Dicke model of 10 qubits with a diamagnetic term and a direct dipole coupling

N = 10 qubits with Pauli matrices X, Y, Z couple to an untruncated mode through q = a + a† and y = ΣXᵢ/√N. In units of a's quantum,
H = a†a + 0.25ΣZᵢ + 0.1q² + 0.5qy − 0.25y².
Enclose the ground energy E over all spin sectors, and ⟨q²⟩.

Bounds are rounded outwards (lower ones down, upper ones up), and product states' energies are rounded up. Gaps come from the printed numbers.

With |A|² = A†A, a†a = |a − a†|²/4 + q²/4 − 1/2, so the commuting coordinates x = (q, y) have the potential xᵀKx/4, with K = [1.4, 1; 1, −1]. The qubits' splitting is Δ = 0.5. If their total spin were an oscillator (Holstein–Primakoff), the squared frequencies would be the eigenvalues of diag(1, 0.5)(K + diag(0, 0.5)), so z² − 1.15z − 0.85 = 0 and z ≈ −0.512, 1.66. A negative root means that ⟨X⟩ = 0 is unstable at large N, so there is no estimate. A product state with ⟨X⟩ = 0.951, and each mode in its best Gaussian state, gives E ≤ −4.58127. Ritz's method on 891 permutation-symmetric states about ⟨X⟩ = 0 gives E ≤ −4.58981, a gain of C ≈ 0.00854.

From below, subtract |A|²/4 for one operator A on each mode and each qubit, as if the ground state were a Gaussian in x.
For a: A = (a − a†) + 1.17q + 0.83y. Its commutator leaves (1.17 − 1)/2 = 0.085.
For a qubit: A = −icY + 1.31(X − y/√10) + (0.12q + 0.1y)/√10. Its own X has the weight 1.31 + (0.1 − 1.31)/10 = 1.189, so c = 0.5/1.189 ≈ 0.42052 makes the commutator supply 0.25Z. In the sum over the group, Σ(X − y/√N)² = N − y² and its cross terms cancel, so the group costs 10(c² + 1.31²)/4 ≤ 4.73235.
Let W's rows be the linear forms in x that end each A. What is left of K is
K + diag(0, 1.31²) − WᵀW = [0.0167, 0.0169; 0.0169, 0.0172].
That is positive semidefinite, with the nonzero pivots 0.017, 9.8e-5, so E ≥ 0.085 − 4.73235 = −4.64735.

With more digits, and with parts of W left out:
restriction | lower bound | gap/C | time
no x in the mode's A (adiabatic) | −5.178 | 69 | 10 ms
W diagonal | −5.183 | 69 | 9 ms
no q in the qubits' A | −4.644 | 6.3 | 9 ms
no y in the mode's A | −5.125 | 63 | 10 ms
no restriction | −4.64017 | 5.9 | 10 ms

Re-optimized squares give H + 0.05q² ≥ −4.40085 and H − 0.05q² ≥ −4.95247. Subtracting E ≤ −4.58981 and dividing shows 3.7792 ≤ ⟨q²⟩ ≤ 7.2532 in the ground state, where a's vacuum has 1.

With one thing changed, and C taken afresh in each row:
change | product state's ⟨X⟩ | its energy | oscillator estimate | E | gap/C
mode–qubit couplings × 0.25 | 0.848 | −3.181 | unstable | [−3.255, −3.197] | 3.6
× 0.5 | 0.886 | −3.434 | unstable | [−3.505, −3.446] | 4.9
× 0.75 | 0.923 | −3.8929 | unstable | [−3.9586, −3.9028] | 5.6
× 1.5 | 0.98 | −6.6755 | unstable | [−6.7199, −6.6810] | 7.1
× 2 | 0.991 | −9.7175 | unstable | [−9.7501, −9.7207] | 9.2
each N × 4 | 0.955 | −18.5311 | unstable | [−18.5831, −18.5383] | 6.2
each N × 20 | 0.956 | −92.9356 | unstable | [−92.9859, −92.9425] | 6.3